A quantum dot with 16 nuclei, in a field

An electron spin 1/2 has H = 1000 Sᶻ + Σ A S·I (model values, MHz) with 4 × ¹¹⁵In (I = 9/2, A = 15) and 12 × ⁷⁵As (I = 3/2, A = 5). Bound the lowest energy E at M = Sᶻ + Σ Iᶻ = −29/2, −1/2 and 51/2.

Bounds are rounded outwards (lower ones down, upper ones up), and the pieces' minima and the coefficients in Hψ/ψ are rounded down. Gains and percentages come from the printed bounds.

A star of bonds has no sign problem, so by Perron–Frobenius each group's total spin K is maximal in the lowest state, K = (18, 18). Give each a piece A S·K + βSᶻ − μm, with m = Sᶻ + Kᶻ. These sum to H − μM if Σβ = 1000 + μ, and then E ≥ μM + the sum of their minima. Their lower Breit–Rabi levels are −A/4 − μm − ½√(A²(K+½)² + 2Aβm + β²), or AK/2 ± β/2 − μm in the stretched states m = ±(K+½). With μ = 0, β = (756, 244) gives E ≥ −514.985 − 167.678 = −682.663 at every M.

Barta's bound is E ≥ min Hψ/ψ for any ψ > 0, with the off-diagonal elements made negative. View a group as 2K qubits with n up, and take ψ = Π zⁿ. To the diagonal energy, flip-flops add −Σ|A|z(2K − n)/2 with the electron up, and −Σ|A|n/(2z) with it down.

M = −29/2. The basis state Sᶻ = −1/2, Kᶻ = (4, −18) gives E ≤ −(1000 + 15×4 − 5×18)/2 = −485. With μ = −6.8 the minima are:
  A = 15, β = 857.2, at m = 7/2: −3.75 + 23.8 − ½√(277.5² + 90006 + 857.2²) ≥ −454.767
  A = 5, β = 136, at m = −37/2 (stretched): 45 − 68 − 125.8 ≥ −148.800
So E ≥ −454.767 − 148.800 + 98.6 = −504.967. With z = (3.31, 0.344), Hψ/ψ is at least:
  electron up, Σn = 21: −604.66 + 32.325n₁ + 3.36n₂, least at (0, 21): −534.1
  electron down, Σn = 22: −320 − 9.766n₁ − 9.768n₂, least at (0, 22): −534.896
So E ≥ −534.896 by Barta. Diagonalizing 45 states certifies [−504.8916, −504.8915], with ⟨Kᶻ⟩ ≈ (3.75, −17.77).

M = −1/2. The basis state Sᶻ = −1/2, Kᶻ = (18, −18) gives E ≤ −(1000 + 15×18 − 5×18)/2 = −590. With μ = −5.7 the minima are:
  A = 15, β = 839.3, at m = 35/2: −3.75 + 99.75 − ½√(277.5² + 440632.5 + 839.3²) ≥ −456.735
  A = 5, β = 155, at m = −37/2 (stretched): 45 − 77.5 − 105.45 ≥ −137.950
So E ≥ −456.735 − 137.950 + 2.85 = −591.835. With z = (3.9, 0.36), Hψ/ψ is at least:
  electron up, Σn = 35: −765.4 + 36.75n₁ + 3.4n₂, least at (0, 35): −646.4
  electron down, Σn = 36: −320 − 9.424n₁ − 9.445n₂, least at (0, 36): −660.02
So E ≥ −660.02 by Barta. Diagonalizing 73 states certifies [−591.8320, −591.8319], with ⟨Kᶻ⟩ ≈ (17.96, −17.96).

M = 51/2. The basis state Sᶻ = −1/2, Kᶻ = (18, 8) gives E ≤ −(1000 + 15×18 + 5×8)/2 = −655. With μ = −2.32 the minima are:
  A = 15, β = 412, at m = 35/2: −3.75 + 40.6 − ½√(277.5² + 216300 + 412²) ≥ −303.389
  A = 5, β = 585.68, at m = 15/2: −1.25 + 17.4 − ½√(92.5² + 43926 + 585.68²) ≥ −298.296
So E ≥ −303.389 − 298.296 − 59.16 = −660.845. With z = (15, 48), Hψ/ψ is at least:
  electron up, Σn = 61: −8050 + 120n₁ + 122.5n₂, least at (36, 25): −667.5
  electron down, Σn = 62: −320 − 8n₁ − 2.553n₂, least at (36, 26): −674.378
So E ≥ −674.378 by Barta. Diagonalizing 23 states certifies [−658.464, −658.463], with ⟨Kᶻ⟩ ≈ (17.85, 8.15).

Each bound's distance from the upper end of E's enclosure, relative to that end's gain below the basis state. The last two bounds optimize a log ψ that is quadratic in the n's:
M | gain | pieces | Barta | quadratic, lower | quadratic, upper
−29/2 | 19.8915 | 0.38% | 151% | −504.8937 (0.011%) | −504.8915 (<0.01%)
−1/2 | 1.8319 | 0.17% | 3722% | −594.73 (158%) | −591.8308 (0.060%)
51/2 | 3.463 | 69% | 460% | −660.85 (69%) | −658.443 (0.58%)